Casimir inequalities for the spin-1 Heisenberg cross-coupled ladder

Each cell n ∈ ℤ has spins aₙ and bₙ of length 1 (ħ = 1), and

H = Σₙ [2 (aₙ·aₙ₊₁ + bₙ·bₙ₊₁) + 3 aₙ·bₙ + aₙ·bₙ₊₁ + bₙ·aₙ₊₁].

Bound the ground-state energy per cell, e, in exact rationals by adding angular momenta.

Bounds and percentage ranges are rounded outwards (lower ends down, upper ends up). The gap and percentages come from the printed bounds.

Averaged over n, let x = ⟨aₙ·aₙ₊₁ + bₙ·bₙ₊₁⟩/2, y = ⟨aₙ·bₙ⟩ and z = ⟨aₙ·bₙ₊₁ + bₙ·aₙ₊₁⟩/2, so that e = 4x + 3y + 2z. A block here is two groups of spins, with one coupling inside each and one between them. The pairs in a group of total length A add up to [A(A + 1) − Σs(s + 1)]/2, and groups of lengths A ≥ B have a scalar product in [−B(A + 1), AB]. A block's lowest level, averaged over its images under the lattice's symmetries, is a linear inequality on the means, and a linear program combines these.

Single bonds give x ≥ −2, y ≥ −2 and z ≥ −2, so e ≥ −8 − 6 − 4 = −18.

Blocks of three spins:
- With b₁ + a₂ of length 0, 1 or 2, 2 a₁·(b₁ + a₂) + b₁·a₂ is at least 0 − 2 = −2, −4 − 1 = −5 or −6 + 1 = −5, so 2x + 2y + z ≥ −5 (the last optimum had −10).
- With a₁ + a₂ of length 0, 1 or 2, b₁·(a₁ + a₂) + 2 a₁·a₂ is at least 0 − 4 = −4, −2 − 2 = −4 or −3 + 2 = −1, so 2x + y + z ≥ −4 (was −8).
Then e = (2x + 2y + z) + (2x + y + z) ≥ −5 − 4 = −9. An optimal point is x = −3/2, y = −1, z = 0.

Blocks of four spins:
- a₂·(a₁ + b₂ + a₃) ≥ −1×(3 + 1), so 2x + y ≥ −4.
- (a₁ + b₁ + a₂ + b₂)² ≥ 0 puts its six pairs' sum at or above (0 − 4×2)/2, so x + y + z ≥ −2 (was −5/2).
Then e = (2x + y) + 2(x + y + z) ≥ −4 − 4 = −8. An optimal point is x = −1, y = −2, z = 1. Such blocks of five or six gain nothing in x, y and z alone.

All two-group blocks of up to six among seven consecutive spins (ordered a₁, b₁, a₂, …), with 7 unknowns, stay at −8.

From above, take products of blocks in which two groups at full length are coupled to their least total spin. The projection theorem gives the moments, and a bond between blocks has their product. Periods of 1, 2, 3 and 4 cells were searched.
- Single spins, repeated every two cells: point a₁, b₂ up and b₁, a₂ down. Then x = −1, y = −1 and z = 1, so e ≤ −5.
- Pairs, repeated every cell: couple a₁ with b₁ to a singlet, so that ⟨a₁·b₁⟩ = −2. Then x = 0, y = −2 and z = 0, so e ≤ −6.
- Up to four spins, repeated every two cells: couple a₁ + b₂ (spin 2) with b₁ + a₂ (spin 2) to a singlet, so that, for example, ⟨a₁·b₁⟩ = −3/2. Then x = (−2×3/2 + 2×0)/4 = −3/4, y = −3/2 and z = (2×1 + 2×0)/4 = 1/2, so e ≤ −13/2 = −6.5.

Numerically, locally translation-invariant density matrices on 7 spins certify e ≥ −7.346 (0.3 s for the best cluster tried), and a matrix-product state of bond dimension 32 certifies e ≤ −7.196 (0.5 s). The gap between the rational bounds −8 and −13/2 is 1.50, about 21% of |e| ≈ 7.196. By the numerical bounds, the rational lower bound's own error is 43 to 54% of that gap.

The matrix-product state has x = −1.009, y = −1.591 and z = 0.806 (uncertified). Its excess over −8 is the sum of each inequality's slack times its multiplier:

inequality | slack | multiplier | product
2x + y ≥ −4 | 0.391 | 1 | 0.391
x + y + z ≥ −2 | 0.206 | 2 | 0.412

These products, from the rounded means, add up to 0.803.

With coupling J on the z bonds, e = 4x + 3y + 2Jz. Other blocks then matter too:
- a₂·(a₁ + a₃) ≥ −1×(2 + 1), so x ≥ −3/2.
- With a₂ + b₂ of length 0, 1 or 2, 2 (a₂ + b₂)·(a₁ + b₁ + a₃ + b₃) + 5 a₂·b₂ is at least 0 − 10 = −10, −10 − 5 = −15 or −20 + 5 = −15, so 8x + 5y + 8z ≥ −15.
- b₂·(a₁ + a₃) ≥ −1×(2 + 1), so z ≥ −3/2.

J | optimal x, y, z | e ≥
0 to 1 | −1, −2, 1 | −10 + 2J
1 to 3/2 | −3/2, −1, 1/2 | −9 + J
3/2 to 2 | −3/2, −1/3, −1/6 | −7 − (1/3)J
2 to 12 | −1/6, −1/3, −3/2 | −5/3 − 3J